Density-matrix conditions for a C₁₀H₁₀ non-Kekulé diradical with one pentagon in the Hubbard model

The molecule is C₁₀H₁₀, with the SMILES [CH2]C=C1C=CC=C1C([CH2])=C. Its 10 carbons, numbered in that order, have one π orbital each, and the 10 bonds are 1–2–…–9, 3–7 and 8–10. The Hamiltonian is H = −t Σ hᵢⱼ + U Σ nᵢ↑nᵢ↓, where hᵢⱼ = Σσ (c†ᵢσ cⱼσ + h.c.) hops along a bond. Here t = 1 and U = 3, so energies are in units of t.

We bound E₀, the lowest energy of this finite lattice model with 10 π electrons and any spin, by minimizing ⟨H⟩ under conditions that every two-electron density matrix obeys. The dual solutions are verified in interval arithmetic.

Bounds are rounded outwards (lower ones down, upper ones up, after a tiny safety margin that can shift even round values). Gaps, gains and their percentages come from the printed numbers.

The Hückel levels are −2.309, −1.573, −1.255, −0.524, −0.404, 0, 0.827, 1.323, 1.749 and 2.165, so 10 free electrons close a shell below a gap of 0.404. The best determinant found, with Sᶻ = 1, gives E₀ ≤ −5.514 and a Lanczos vector of spin 1 over 63,504 determinants gives E₀ ≤ −6.401, a correlation energy of 0.887.

Averaged over spin rotations and the symmetry (9↔10), the one- and two-electron density matrices have 1883 distinct entries, which fix ⟨H⟩ and are tied by ⟨Σnᵢ⟩ = 10 and ⟨c†c(Σnᵢ − 10)⟩ = 0. Condition D asks for ⟨A†A⟩ ≥ 0 for every combination A of products cc, which gives blocks of 55 singlet and 45 triplet pairs. Alone, it lets all 45 electron pairs take the ground state of two electrons with the one-body terms divided by 9. That energy is at least −0.4558 for a singlet and −0.4314 for a triplet, so E₀ ≥ 45×(−0.4558) = −20.5110. This puts 8.55 electrons in one orbital.

Q does the same for c†c†, and G for c†c less a constant, with 100 charge and 100 spin operators. T1 and T2 ask for ⟨A†A + AA†⟩ ≥ 0 with A made of ccc or of c†cc, in which three-electron terms cancel. Here their terms lie on at most two atoms or on one of the 13 connected triples. Symmetry splits the blocks further.

conditions | largest block | seconds | E₀ ≥ | gap/correlation energy
DQ | 46 | 4.7 | −8.492 | 236%
DG | 82 | 9.9 | −6.925 | 59%
DQG | 82 | 11 | −6.850 | 51%
DQG + T1 | 96 | 13 | −6.742 | 38%
DQG + T2 terms within a bond | 82 | 10 | −6.850 | 51%
DQG + T2 terms on any two atoms | 228 | 17 | −6.759 | 40%
DQG + T1 + T2 | 297 | 33 | −6.659 | 29%

The optima found violate the missing conditions by these lowest eigenvalues, for A with a unit vector of coefficients over distinct products of spin orbitals.

optimum | Q (singlet, triplet) | G (charge, spin) | T1 (spin ½, 3/2) | T2 (spin ½, 3/2)
D | −3.7, −3.7 | −9.8, −34 | −3.3, −2.8 | −20, −20
DQ | imposed | −0.48, −0.41 | −0.090, −0.052 | −0.51, −0.49
DG | −0.11, −0.0041 | imposed | −0.048, −0.024 | −0.070, −0.025
DQG | imposed | imposed | −0.015, −0.019 | −0.023, −0.025
DQG + T1 | imposed | imposed | imposed | −0.016, −0.020

A most violated T2 operator at the DQG optimum has 0%, 74% and 26% of its weight on one, two and three atoms. Of the 0.191 that T1 and T2 gain together, T1 alone brings 57% and T2 within bonds 0%. Taking one block out of DQG lowers its unrounded bound by 0.277 for G's spin block, 0.089 for G's charge block, 0.075 for Q's singlets, 0.070 for D's singlets and 0.002 for D's triplets, and by under 0.001 for Q's triplets. Some of the uncertified optimal moments compare with the symmetry-averaged trial state's as follows.

moment | DQ | DQG | all five | trial state
⟨n₁⟩ | 0.986 | 0.990 | 0.994 | 0.993
⟨n₂⟩ | 0.984 | 0.983 | 0.985 | 0.987
⟨n₃⟩ | 1.003 | 1.007 | 1.004 | 1.001
⟨n₄⟩ | 1.013 | 1.017 | 1.012 | 1.037
⟨n₅⟩ | 1.009 | 1.012 | 1.009 | 0.983
⟨n₁↑n₁↓⟩ | 0.051 | 0.084 | 0.092 | 0.094
⟨n₂↑n₂↓⟩ | 0.061 | 0.117 | 0.124 | 0.127
⟨n₃↑n₃↓⟩ | 0.067 | 0.126 | 0.141 | 0.147
⟨n₄↑n₄↓⟩ | 0.071 | 0.118 | 0.123 | 0.155
⟨n₅↑n₅↓⟩ | 0.069 | 0.119 | 0.126 | 0.116
⟨h₁₂⟩ | 1.513 | 1.341 | 1.359 | 1.382
⟨h₂₃⟩ | 0.836 | 0.914 | 0.904 | 0.876
⟨h₃₄⟩ | 0.964 | 0.952 | 0.969 | 1.236
⟨h₃₇⟩ | 0.812 | 0.810 | 0.835 | 0.513
⟨h₄₅⟩ | 1.147 | 1.074 | 1.058 | 0.913
⟨S₁·S₂⟩ | −1.047 | −0.458 | −0.444 | −0.450
⟨S₂·S₃⟩ | −0.369 | −0.213 | −0.197 | −0.176
⟨S₃·S₄⟩ | −0.493 | −0.245 | −0.245 | −0.336
⟨S₃·S₇⟩ | −0.365 | −0.168 | −0.178 | −0.011
natural occupation 4 | 1.558 | 1.463 | 1.427 | 1.724
natural occupation 5 | 1.340 | 1.319 | 1.318 | 1.024
natural occupation 6 | 0.989 | 0.971 | 0.990 | 1.000
natural occupation 7 | 0.119 | 0.248 | 0.244 | 0.254

As U varies, the first three rungs give these lower bounds.

U | best determinant | trial spin | E₀ ≤ | DQ | DG | DQG | last gap/correlation energy
−4 | −24.317 | 0 | −25.608 | −180.001 | −26.069 | −26.002 | 31%
1 | −9.494 | 0 | −9.672 | −10.206 | −9.754 | −9.726 | 30%
2 | −7.267 | 1 | −7.800 | −9.196 | −8.142 | −8.071 | 51%
4 | −4.313 | 0 | −5.338 | −7.933 | −5.981 | −5.907 | 56%
8 | −2.229 | 0 | −3.055 | −6.422 | −3.783 | −3.728 | 81%
16 | −1.122 | 0 | −1.592 | −4.802 | −2.131 | −2.103 | 109%